Ising model on the fcc lattice, with J₁, J₂, W and h

The infinite fcc lattice consists of the integer points (x, y, z) with x + y + z even, with metric R² = x² + y² + z². Each site has a spin σ = ±1, and H = Σ J σᵢσⱼ + Σ W σᵢσⱼσₖ − Σ h σᵢ, counting each pair once, with couplings labelled by symmetry class. W acts on every image of the triangle (0,0,0), (1,1,0), (−1,0,1) (24 per site).

class | R² | example | pairs per site
1 | 2 | (0,0,0) to (1,1,0) | 6
2 | 4 | (0,0,0) to (2,0,0) | 3

Bound the ground-state energy per site, E₀, for (J₁, J₂, W, h) = (3, −1, 1, 9), (12, 2, −1, 1), (20, 9, −1, 180), (−10, 1, 2, 1) and (5, 2, 1, 139).

With spatial averages M = ⟨σ⟩, C = ⟨σᵢσⱼ⟩ and T = ⟨σᵢσⱼσₖ⟩, the energy per site is E = 6J₁C₁ + 3J₂C₂ + 24WT − hM. An inequality that holds in every state of a small cluster can be averaged over all the cluster's symmetry images. That makes it a linear constraint on these moments in any configuration, periodic or not. Below, a, b, c, … are the values on a cluster's sites, in order, and brackets give the classes of their pairs. Each step adds a constraint that the last optimum violates, and minimizes E again. The steps were picked from a wider search, with the final certificate known.

For (3, −1, 1, 9), E = −9M + 18C₁ − 3C₂ + 24T. Term by term, E ≥ −54 at the moments (M, C₁, C₂, T) = (1, −1, 1, −1).
On the pair a (0,0,0), b (1,1,0) [in class 1], L₁ = ⟨(1−a)(1−b)⟩ = 1 − 2M + C₁ ≥ 0. It was −2 at the last optimum; now linear programming gives E ≥ −45 at (0, −1, 1, −1).
On the equilateral triangle a (0,0,0), b (1,1,0), c (1,0,1) [all pairs in class 1], ⟨(a+b+c)²⟩ = 3 + 6C₁ ≥ 1, as the sum is odd, so L₂ = 1 + 3C₁ ≥ 0. It was −2; now E ≥ −36 at (1/3, −1/3, 1, −1).
On the regular tetrahedron a (0,0,0), b (1,1,0), c (1,0,1), d (0,1,1) [all pairs in class 1], ⟨(a+b+c+d−1)²⟩ = 5 − 8M + 12C₁ ≥ 1, so L₃ = 1 − 2M + 3C₁ ≥ 0. It was −2/3; now E ≥ −33 at (0, −1/3, 1, −1).
On (0,0,0), (1,1,0), (−1,0,1), add these lines, whose means follow the arrows:
  b + c → 2M
  ab + ac → 2C₁
  2abc → 2T
Over 2³ states the least sum is −2, so L₄ = 1 + M + C₁ + T ≥ 0. It was −1/3; now E ≥ −162/5 at (1/5, −1/5, 1, −1).
On the rhombus a (0,0,0), b (1,1,0), c (−1,0,1), d (0,1,1), add:
  ad → C₁
  abc + bcd → 2T
Over 2⁴ states the least sum is −1, so L₅ = 1 + C₁ + 2T ≥ 0. It was −6/5; now E ≥ −39/2 at (1/2, 0, 1, −1/2).
The certificate is E + 39/2 = (15/4)L₁ + (3/4)L₃ + 12L₅ + 3(1 − C₂), in which no term is negative. From above, a search of periodic cells suggests σ = −1 only at (0,0,0), with periods (2,0,0), (0,2,0), (0,0,2) (4-site cell, L1₂ order). Per cell 12 of 24 and 0 of 12 pairs are antiparallel, which matches the optimum, so E₀ = −39/2.
Relative to the ordering energy (a uniformly random configuration’s energy minus this one’s), 39/2, the gap went 177%, 131%, 85%, 69%, 66%, 0, and dropping one constraint reopens it to 13% (L₁), 2.6% (L₃) or 66% (L₅). For general couplings the multipliers are (24W + 3h − 12J₁)/4 on L₁, (12J₁ − 24W − h)/4 on L₃, 12W on L₅ and −3J₂ on (1 − C₂). Varying h alone, the proof holds for 4 ≤ h ≤ 12.

For (12, 2, −1, 1), E = −M + 72C₁ + 6C₂ − 24T. With L₁ to L₅, E ≥ −54 at (0, −1/3, −1, 1).
On (0,0,0), (2,0,0), (1,1,0) [ac, bc in class 1; ab in 2], (a+b+c)² ≥ 1 gives L₆ = 1 + 2C₁ + C₂ ≥ 0. It was −2/3; now E ≥ −50 at (0, −1/3, −1/3, 1).
On the sites of L₄, add:
  −(b + c) → −2M
  ab + ac → 2C₁
  −2abc → −2T
Over 2³ states the least sum is −2, so L₇ = 1 − M + C₁ − T ≥ 0. It was −1/3; now E ≥ −149/3 at (−1/3, −1/3, −1/3, 1).
On a (1,−1,0), b (0,0,0), c (2,0,0), d (1,1,0), e (1,0,1) [ab, ac, ae, bd, be, cd, ce, de in 1; ad, bc in 2], ⟨(a+b+c+d+e)²⟩ = 5 + 16C₁ + 4C₂ ≥ 1, so L₈ = 1 + 4C₁ + C₂ ≥ 0. It was −2/3; now E ≥ −137/3 at (−1/3, −1/3, 1/3, 1).
On the regular octahedron a (1,0,−1), b (1,−1,0), c (0,0,0), d (2,0,0), e (1,1,0), f (1,0,1) [ab, ac, ad, ae, bc, bd, bf, ce, cf, de, df, ef in 1; af, be, cd in 2], ⟨(a+b+c+d+e+f+1)²⟩ = 7 + 12M + 24C₁ + 6C₂ ≥ 1, so L₉ = 1 + 2M + 4C₁ + C₂ ≥ 0. It was −2/3; now E ≥ −125/3 at (−1/3, −1/3, 1, 1).
On a (1,0,−1), b (1,−1,0), c (0,0,0), d (2,0,0), e (1,1,0), f (1,0,1), g (0,1,1), add:
  −2g → −2M
  2(ce + cf + ef) + ac + ae + bc + bf + de + df → 12C₁
  −(acg + aeg + bcg + bfg + deg + dfg) → −6T
Over 2⁷ states the least sum is −4, so L₁₀ = 2 − M + 6C₁ − 3T ≥ 0. It was −8/3; now E ≥ −22 at (0, −1/3, 1/3, 0).
The certificate is E + 22 = (5/2)L₈ + (7/2)L₉ + 8L₁₀. Take σ = −1 only where 2x + z ≡ 0, 1 mod 4 (4-site cell, chalcopyrite-like order). Per cell 16 of 24 and 4 of 12 pairs are antiparallel, which matches the optimum, so E₀ = −22.
Relative to the ordering energy, 22, the gap went 145%, 127%, 126%, 108%, 89%, 0, and dropping one constraint reopens it to 4.5% (L₈), 32% (L₉) or 89% (L₁₀). For general couplings the multipliers are 2J₁ − 4J₂ + 16W on L₃, (14J₂ + h − 4J₁ − 24W)/2 on L₈, (4J₁ − 8J₂ + 24W − h)/2 on L₉ and −8W on L₁₀. Varying h alone, the proof holds for −4 ≤ h ≤ 8.

For (20, 9, −1, 180), E = −180M + 120C₁ + 27C₂ − 24T. With L₁ to L₁₀, E ≥ −129 at (1/2, 0, −1, 1/2).
On (0,0,0), (2,0,0) [in class 2], L₁₁ = ⟨(1−a)(1−b)⟩ = 1 − 2M + C₂ ≥ 0. It was −1; now E ≥ −102 at (1/2, 0, 0, 1/2).
On the sites of L₉, ⟨(a+b+c+d+e+f−3)²⟩ = 15 − 36M + 24C₁ + 6C₂ ≥ 1, so L₁₂ = 7 − 18M + 12C₁ + 3C₂ ≥ 0. It was −2; now E ≥ −87 at (2/3, 1/3, 1/3, 2/3).
On the sites of L₁₀, add:
  −g − 5(c + e + f) − 8(a + b + d) → −40M
  3(ab + ad + bd) + 2(ac + ae + bc + bf + de + df) + ce + cf + cg + ef + eg + fg → 27C₁
  2(af + be + cd) → 6C₂
  −(acg + aeg + bcg + bfg + deg + dfg) → −6T
Over 2⁷ states the least sum is −17, so L₁₃ = 17 − 40M + 27C₁ + 6C₂ − 6T ≥ 0. It was −8/3; now E ≥ −229/3 at (2/3, 1/3, 1/3, 2/9).
The certificate is E + 229/3 = 2L₁ + (1/2)L₁₁ + (5/6)L₁₂ + 4L₁₃. Take σ = −1 only where 3x + 5y − z ≡ 0 mod 12 (6-site cell). Per cell 12 of 36 and 6 of 18 pairs are antiparallel, which matches the optimum, so E₀ = −229/3.
Relative to the ordering energy, 229/3, the gap went 69%, 34%, 14%, 0, and dropping one constraint reopens it to 0.87% (L₁), 0.87% (L₁₁), 2.2% (L₁₂) or 14% (L₁₃). As C₁ = 1/3 − L₁ − (1/2)L₁₁ + (1/6)L₁₂, any configuration within ε of E₀ has 1/3 − ε ≤ C₁ ≤ 1/3 + (1/5)ε.

For (−10, 1, 2, 1), E = −M − 60C₁ + 3C₂ + 48T. With L₁ to L₁₃, E ≥ −111 at (0, 1, −1, −1).
On the sites of L₆, (a+b−c)² ≥ 1 gives L₁₄ = 1 − 2C₁ + C₂ ≥ 0. It was −2; now E ≥ −106 at (1, 1, 1, −1).
On the sites of L₄, add:
  −(b + c) → −2M
  −(ab + ac) → −2C₁
  2abc → 2T
Over 2³ states the least sum is −2, so L₁₅ = 1 − M − C₁ + T ≥ 0. It was −2; now E ≥ −104 at (−1, 1, 1, −1).
The certificate is E + 104 = 3L₁₄ + L₁₅ + 53(1 − C₁) + 47(1 + T). Take σ = −1 everywhere. Per cell 0 of 6 and 0 of 3 pairs are antiparallel, which matches the optimum, so E₀ = −104.
Relative to the ordering energy, 104, the gap went 6.7%, 1.9%, 0, and dropping one constraint reopens it to 5.8% (L₁₄) or 1.9% (L₁₅). For general couplings the multipliers are 3J₂ on L₁₄, h on L₁₅, −6J₁ − 6J₂ − h on (1 − C₁) and 24W − h on (1 + T). Varying h alone, the proof holds for 0 ≤ h ≤ 48. Above 48 the structure is beaten by σ = +1 everywhere, with moments (1, 1, 1, 1).

For (5, 2, 1, 139), E = −139M + 30C₁ + 6C₂ + 24T. With L₁ to L₁₅, E ≥ −242/3 at (2/3, 1/3, 1/3, 0).
On a (1,0,−1), b (1,−1,0), c (0,0,0), d (2,0,0), e (1,1,0), f (0,−1,1), g (1,0,1), k (0,1,1), add:
  −4(f + k) − 6(a + b + c + d + e + g) → −44M
  2(ad + cg) + ab + ae + bc + bd + bg + ce + de + eg → 12C₁
  2(ag + be + cd + fk) → 8C₂
  abf + acf + ack + aek + bck + bdf + bgk + cef + dek + dfg + dgk + efg → 12T
Over 2⁸ states the least sum is −20, so L₁₆ = 5 − 11M + 3C₁ + 2C₂ + 3T ≥ 0. It was −2/3; now E ≥ −321/4 at (3/4, 1/2, 1/2, 1/4).
The certificate is E + 321/4 = (201/4)L₁ + (19/4)L₁₁ + (177/8)L₁₅ + (5/8)L₁₆. Take σ = −1 only at (0,0,0), with periods (2,2,0), (2,0,2), (0,2,2) (8-site cell). Per cell 12 of 48 and 6 of 24 pairs are antiparallel, which matches the optimum, so E₀ = −321/4.
Relative to the ordering energy, 321/4, the gap went 0.52%, 0, and dropping one constraint reopens it to 12% (L₁), 2.0% (L₁₁), 18% (L₁₅) or 0.52% (L₁₆). The simpler choice of σ = +1 everywhere has moments (1, 1, 1, 1), so the certificate's nonzero term is L₁₆ = 2, and it lies (5/8)·2 = 5/4 above the lower bound.

The searches whose results were kept took 2 s.